The Hartree–Fock weight in HAlNH, from energy moments

HAlNH is linear, in the order H–Al–N–H′ along z. It has Al–H = 1.56 Å, Al–N = 1.62 Å and N–H′ = 1.00 Å. Ĥ is the Coulomb Hamiltonian of 8 electrons (14 more are frozen) in 9 orbitals: 6σ² 7σ² 2π⁴ of Hartree–Fock (RHF) in cc-pVDZ, and the 5 virtual combinations closest to the STO-3G space. Its rounded integrals define a finite-basis problem, not the continuum one. Energies are in mEh, with totals counted from E(RHF) = −297.460 Eh. The Fock levels are 6σ −599 (46% on N), 7σ −518 (49% on H), 2π −333 (81% on N), 8σ 245 (59% on Al), 3π 259 (81% on Al), 9σ 617 (38% on H′) and 10σ 888 (43% on Al). Percentages are uncertified weights of orbitals on atoms and, below, of vectors in excitations i → a of the RHF determinant (only the largest are listed).

ψ is the lowest of 1436 ¹A₁ states (in C₂v), with energy E₀. Bound w = |⟨Φ|ψ⟩|², for the RHF determinant Φ, from its Lanczos coefficients a_k (diagonal) and b_k, which encode its energy moments, and a sharp floor under the second level. Bounds are rounded outwards. Widths are taken from the printed bounds; other table entries, intermediate steps and diagnostics use unrounded values.

As exceptions, (V/D)², the share of the variance and the share of the slack come from the printed numbers.

The second ¹A₁ level (90% 2π → 3π), rounded down, is β = 194. A verified Cholesky factorization of Ĥ − β plus a rank-one term proves that only ψ lies below it (this step needs the whole matrix, and is not timed below). So w is Φ's whole weight below 194. These are the heaviest excitations in ψ, each with the norm V and mean energy D of its part of ĤΦ, and the first-order weight (V/D)² (all uncertified):
excitation | coupling V | energy D | (V/D)² | weight in ψ
2π² → 3π² | 162 | 1041 | 0.024 | 0.027
7σ² → 8σ² | 74 | 981 | 0.0057 | 0.0061
2π → 3π | 0 | – | 0 | 0.0056
6σ 2π → 8σ 3π | 89 | 1231 | 0.0052 | 0.0055
6σ 2π → 3π 10σ | 116 | 1709 | 0.0046 | 0.0032

Their V² make up 54% of the variance, b₁² = 314.74². With a₁ = 0, Cantelli's inequality gives w ≥ 194²/(194² + 314.74²) ≈ 0.275. Next, a₂ = 1594.61, so the Ritz values are 797.305 ∓ √(797.305² + 314.74²) = −59.87 and 1654.48. As E₀ is below the first, averaging (Ĥ − 1654.48)² in Φ gives w ≤ (314.74² + 1654.48²)/1714.35² ≈ 0.966 (Gauss). For the other side, the pivots of the Lanczos matrix minus β start from d₁ = −194, with d₂ = 1594.61 − 194 + 314.74²/194 = 1911.2. Closing the chain with a* = β + b₂²/d₂ = 194 + 763.82²/1911.2 = 499.3 makes β an eigenvalue, with the levels −125.8, 194 and 2025.7 (Gauss–Radau) and the lowest eigenvector (1, −0.3998, 0.4886). No spectrum with these moments has less weight below β (Chebyshev–Markov–Stieltjes), so w ≥ 1/(1 + 0.3998² + 0.4886²) ≈ 0.715.

Repeating this for 10 steps (18 ms to find a_k and b_k), the lowest levels also enclose E₀ (Lehmann, Ritz). The last column uses the uncertified w = 0.93194:
k | a_k | b_k | d_k | a* | E₀ ≥ | E₀ ≤ | w ≥ | w ≤ | width/(1 − w)
1 | 0 | 315 | −194 | −317 | −510.7 | 0 | 0.275 | 1 | 11
2 | 1595 | 764 | 1911 | 499 | −125.9 | −59.8 | 0.715 | 0.966 | 3.7
3 | 2423 | 1345 | 1923 | 1134 | −88.6 | −69.2 | 0.851 | 0.950 | 1.5
4 | 3266 | 1560 | 2132 | 1336 | −79.1 | −72.3 | 0.900 | 0.942 | 0.62
5 | 3600 | 1695 | 2264 | 1463 | −76.0 | −73.5 | 0.919 | 0.938 | 0.28
6 | 3541 | 1890 | 2077 | 1914 | −75.1 | −73.9 | 0.9259 | 0.9350 | 0.13
7 | 4119 | 1900 | 2205 | 1831 | −74.68 | −74.19 | 0.9290 | 0.9336 | 0.068
8 | 3495 | 1531 | 1664 | 1602 | −74.54 | −74.32 | 0.9303 | 0.9327 | 0.035
9 | 4037 | 2014 | 2435 | 1860 | −74.463 | −74.370 | 0.9311 | 0.9323 | 0.018
10 | 4359 | 1796 | 2499 | 1484 | −74.425 | −74.388 | 0.93157 | 0.93206 | 0.0072

At k = 3, 82% of the slack is in the lower bound, whose spectrum puts 0.12 at 194. The true second level has no weight, and the heaviest excited levels have 0.012 at 324 (68% 2π → 3π), 0.0045 at 492 (69% 6σ → 8σ) and 0.0061 at 700 (57% 2π² → 3π²), uncertified. Lowering β to 60 or −21 would leave w ≥ 0.664 or 0.227. Knowing E₀ = −74.40 would give Eckart's w ≥ 194/268.40 ≈ 0.722, and Gordon's w ≤ 1/(1 + (74.40/314.74)²) ≈ 0.948, and then [0.897, 0.938] at k = 2, [0.921, 0.935] at k = 3 and [0.9281, 0.9331] at k = 4.

Varying Al–N, with new orbitals each time:
Al–N | b₁ | a₂ | b₂ | β | w ≥ (Cantelli) | w at k = 2 | w later | heaviest excitation
1.40 Å | 313 | 1662 | 727 | 269 | 0.425 | [0.816, 0.968] | [0.9429, 0.9468] at k = 6 | 2.1% 2π² → 3π²
1.62 Å | 315 | 1595 | 764 | 194 | 0.275 | [0.715, 0.966] | [0.9290, 0.9336] at k = 7 | 2.7% 2π² → 3π²
1.90 Å | 316 | 1455 | 787 | 112 | 0.111 | [0.511, 0.959] | [0.9024, 0.9064] at k = 9 | 3.5% 2π² → 3π²
2.20 Å | 319 | 1313 | 818 | 39 | 0.014 | [0.235, 0.950] | [0.8594, 0.8641] at k = 11 | 4.7% 2π² → 3π²
2.60 Å | 330 | 1192 | 882 | −38 | none | [0.021, 0.938] | [0.7907, 0.7938] at k = 15 | 6.6% 2π² → 3π²

So w falls at each step from 1.40 Å to 2.60 Å.